The spin of six strongly repelling electrons on a seven-site cluster with 16 bonds

The seven sites have one orbital each, and the 16 bonds are 1–2–…–7, 1–3, 1–4, 1–5, 1–6, 1–7, 2–7, 3–6, 4–6, 4–7 and 5–7. The Hamiltonian is H = −t Σ hᵢⱼ + U Σ nᵢ↑nᵢ↓, where hᵢⱼ = Σσ (c†ᵢσ cⱼσ + h.c.) hops along a bond. Here t = −1, so energies are in units of |t|.

This finite Hubbard model holds six electrons, and E(S) is its lowest energy with total spin S. Which spin does the ground state have at large U, and from which U on can that be proved?

Each U that suffices for the proof is rounded up, as are bounds marked ≤, and any U up to which a trial state wins is rounded down. Ratios and percentages come from the printed numbers.

The one-electron levels are −2.193000, −1.490516, −1 (twice), 0.162268, 0.798395 and 4.722853. The fully polarized state fills the lowest six, for an energy of −4.7229 at any U. There is one hole, and the product of the matrix elements −t is positive around every loop, so Nagaoka's theorem puts that state among the lowest at U = ∞. Let T be the hopping, P project on states with no doubly occupied site, and Q = 1 − P. At U = ∞ only PTP is left.

S | multiplets in P | in Q | lowest of T | lowest of PTP
0 | 35 | 455 | −9.3670 | −3.4796
1 | 63 | 525 | −9.3670 | −4.2114
2 | 35 | 105 | −7.7142 | −4.5183
3 | 7 | 0 | −4.7229 | −4.7229

The septet wins at U = ∞, and since that state feels no repulsion, its energy E* ≈ −4.7229 is an upper bound at every U. For another spin, let γ be the height of PTP above E*, and κ the depth of T below E*, so that Q(H − E*)Q ≥ U − κ. With B = QTP, the Schur complement shows that this spin lies above E* once U > κ + ‖B(PTP − E*)⁻¹B†‖, and more crudely once U > κ + ‖B‖²/γ. For S = 2 the crude value is about 2.9913 + 19.37/0.2046. Keeping all of QHQ gives the exact U at which the spin passes E*. Each value is rounded up and verified (0.3 s in all), and covers every larger U.

S | κ | γ | ‖B‖² | U that suffices: crude | with the resolvent | with all of QHQ
0 | 4.6441 | 1.2433 | 30.00 | 28.8 | 17 | 10.6
1 | 4.6441 | 0.5115 | 26.73 | 57.0 | 24.3 | 18.4
2 | 2.9913 | 0.2046 | 19.37 | 97.7 | 30.8 | 26.5

So the ground state is a septet for every U ≥ 26.5. The crude test asks for 3.7 times that, and the resolvent for 1.16 times. Trial states show where full polarization fails. Moving the top electron to the lowest orbital with its spin reversed gains 2.9914, and costs U times the double occupancy Σ⟨nᵢ↑⟩⟨nᵢ↓⟩ = 0.7692×0.0022 + 0.5177×0.2308 + 0.6643×0.2724 + 2×0.7868×0.1265 + 0.6476×0.0067 + 0.8275×0.2349 ≈ 0.700. A Gutzwiller factor g on the doubly occupied amplitudes trades one for the other.

g | ⟨T⟩ − E* ≤ | double occupancy ≤ | beats E* for U <
1 | −2.9913 | 0.69991 | 4.27
0.7 | −2.8109 | 0.53333 | 5.27
0.5 | −2.3131 | 0.36832 | 6.28
0.3 | −1.2519 | 0.17349 | 7.21
0.2 | −0.4770 | 0.08534 | 5.58
0.1 | 0.4084 | 0.02280 | never

The best state with one reversed spin beats E* up to U = 26.4. The threshold for full polarization therefore lies between 26.4 and 26.5. The table's best Gutzwiller state gets to 27% of the latter. Uncertified values of E(S) − E*, for the spins that depend on U, are:

U | S = 0 | S = 1 | S = 2
1 | −3.517 | −3.624 | −2.342
2 | −2.649 | −2.798 | −1.807
5 | −1.113 | −1.310 | −0.864
10 | −0.065 | −0.431 | −0.340
20 | 0.582 | 0.043 | −0.066
50 | 0.978 | 0.325 | 0.096
100 | 1.110 | 0.418 | 0.150

Other electron numbers N < 7 go the same way.

N | E* | other S | κ | γ | ‖B‖² | U with the resolvent | with all of QHQ
2 | −3.6835 (S = 1) | 0 | 0.7025 | 0.1278 | 19.36 | 20.3 | 16
3 | −4.8342 (S = 1/2) | 3/2 | −0.1507 | 0.1507 | 0.00 | 0 | 0
4 | −5.6835 (S = 2) | 0 | 1.6835 | 0.4461 | 26.25 | 13.5 | 8.75
4 | the same | 1 | 1.1930 | 0.2540 | 22.65 | 19.1 | 14.6
5 | −5.7659 (S = 3/2) | 1/2 | 2.6011 | 0.3139 | 27.43 | 25.9 | 20.7
5 | the same | 5/2 | −0.2447 | 0.2447 | 0.00 | 0 | 0